Two-mode Dicke model of 10 + 4 qubits with a diamagnetic term

Qubits with Pauli matrices X, Y, Z form groups of N = 10 and 4, and Σₛ sums over group s. They couple to two untruncated modes through q = a + a†, q′ = b + b† and yₛ = ΣₛXᵢ/√Nₛ. In units of a's quantum,
H = a†a + 4b†b + 0.25Σ₁Zᵢ + 2Σ₂Zᵢ + 0.1q² + 0.3qy₁ + 0.25qy₂ − 0.5q′y₁ + 0.25q′y₂.
Enclose the ground energy E over all spin sectors, and ⟨q²⟩.

Bounds are rounded outwards (lower ones down, upper ones up), and product states' energies are rounded up. Gaps come from the printed numbers.

With |A|² = A†A, a†a = |a − a†|²/4 + q²/4 − 1/2, so the commuting coordinates x = (q, q′, y₁, y₂) have the potential xᵀKx/4, with K = [1.4, 0, 0.6, 0.5; 0, 4, −1, 0.5; 0.6, −1, 0, 0; 0.5, 0.5, 0, 0]. The qubits' splittings are Δ = 0.5, 4. If each group were an oscillator (Holstein–Primakoff), the squared frequencies would be the eigenvalues of diag(1, 4, 0.5, 4)(K + diag(0, 0, 0.5, 4)), so z⁴ − 33.65z³ + 301.97z² − 370.19z − 1.56 = 0 and z ≈ −0.00420, 1.46, 14.1, 18.1. A negative root means that ⟨X⟩ = 0 is unstable at large N, so there is no estimate. A product state with ⟨X⟩ = 0.19, 0.007, and each mode in its best Gaussian state, gives E ≤ −10.4088. Ritz's method on 19305 permutation-symmetric states about ⟨X⟩ = 0 gives E ≤ −10.5767, a gain of C ≈ 0.168.

From below, subtract |A|²/4 for one operator A on each mode and each qubit, as if the ground state were a Gaussian in x.
For a: A = (a − a†) + 1.133q + 0.004q′ + 0.428y₁ + 0.097y₂. Its commutator leaves (1.133 − 1)/2 = 0.0665.
For b: A = 2(b − b†) + 0.007q + 1.99q′ − 0.472y₁ + 0.126y₂. Its commutator leaves (3.98 − 4)/2 = −0.01.
For a qubit of group 1: A = −icY + 0.763(X − y₁/√10) + (0.278q − 0.153q′ + 0.418y₁ + 0.003y₂)/√10. Its own X has the weight 0.763 + (0.418 − 0.763)/10 = 0.7285, so c = 0.5/0.7285 ≈ 0.68634 makes the commutator supply 0.25Z. In the sum over the group, Σ(X − y/√N)² = N − y² and its cross terms cancel, so the group costs 10(c² + 0.763²)/4 ≤ 2.6331.
For a qubit of group 2: A = −icY + 2.004(X − y₂/√4) + (0.194q + 0.125q′ + 0.008y₁ + 1.997y₂)/√4. Its own X has the weight 2.004 + (1.997 − 2.004)/4 = 2.00225, so c = 4/2.00225 ≈ 1.99775, and the cost is 4(c² + 2.004²)/4 ≤ 8.0071.
Let W's rows be the linear forms in x that end each A. What is left of K is
K + diag(0, 0, 0.763², 2.004²) − WᵀW = [0.001342, −0.000178, 0.000624, 0.000965; −0.000178, 0.00085, 0.000522, −0.000294; 0.000624, 0.000522, 0.001413, 0.000726; 0.000965, −0.000294, 0.000726, 0.002713].
That is positive semidefinite, with the nonzero pivots 0.0013, 8.3e-4, 6.8e-4, 0.0018, so E ≥ 0.0665 − 0.01 − 2.6331 − 8.0071 = −10.5837.

With more digits, and with parts of W left out:
restriction | lower bound | gap/C | time
no x in the modes' A (adiabatic) | −13.001 | 14 | 10 ms
W diagonal | −11.898 | 7.9 | 10 ms
no q or q′ in the qubits' A | −10.651 | 0.44 | 10 ms
no y in the modes' A | −11.165 | 3.5 | 10 ms
no restriction | −10.5816 | 0.029 | 10 ms

Re-optimized squares give H + 0.05q² ≥ −10.525 and H − 0.05q² ≥ −10.6502. Subtracting E ≤ −10.5767 and dividing shows 1.034 ≤ ⟨q²⟩ ≤ 1.47 in the ground state, where a's vacuum has 1.

With one thing changed, and C taken afresh in each row:
change | product state's ⟨X⟩ | its energy | oscillator estimate | E | gap/C
mode–qubit couplings × 0.25 | 0, 0 | −10.4083920 | −10.4159338 | [−10.4159229, −10.4159216] | 1.7e-4
× 0.5 | 0, 0 | −10.408392 | −10.440224 | [−10.439985, −10.439961] | 7.6e-4
× 0.75 | 0, 0 | −10.40839 | −10.48902 | [−10.48681, −10.48651] | 0.0038
× 1.5 | 0.901, 0.082 | −11.332 | unstable | [−11.488, −11.416] | 0.86
× 2 | 0.97, 0.177 | −13.385 | unstable | [−13.528, −13.475] | 0.59
each N × 4 | 0.19, 0.007 | −41.9100 | unstable | [−42.1082, −42.1011] | 0.037
each N × 20 | 0.19, 0.007 | −209.916 | unstable | [−210.136, −210.125] | 0.053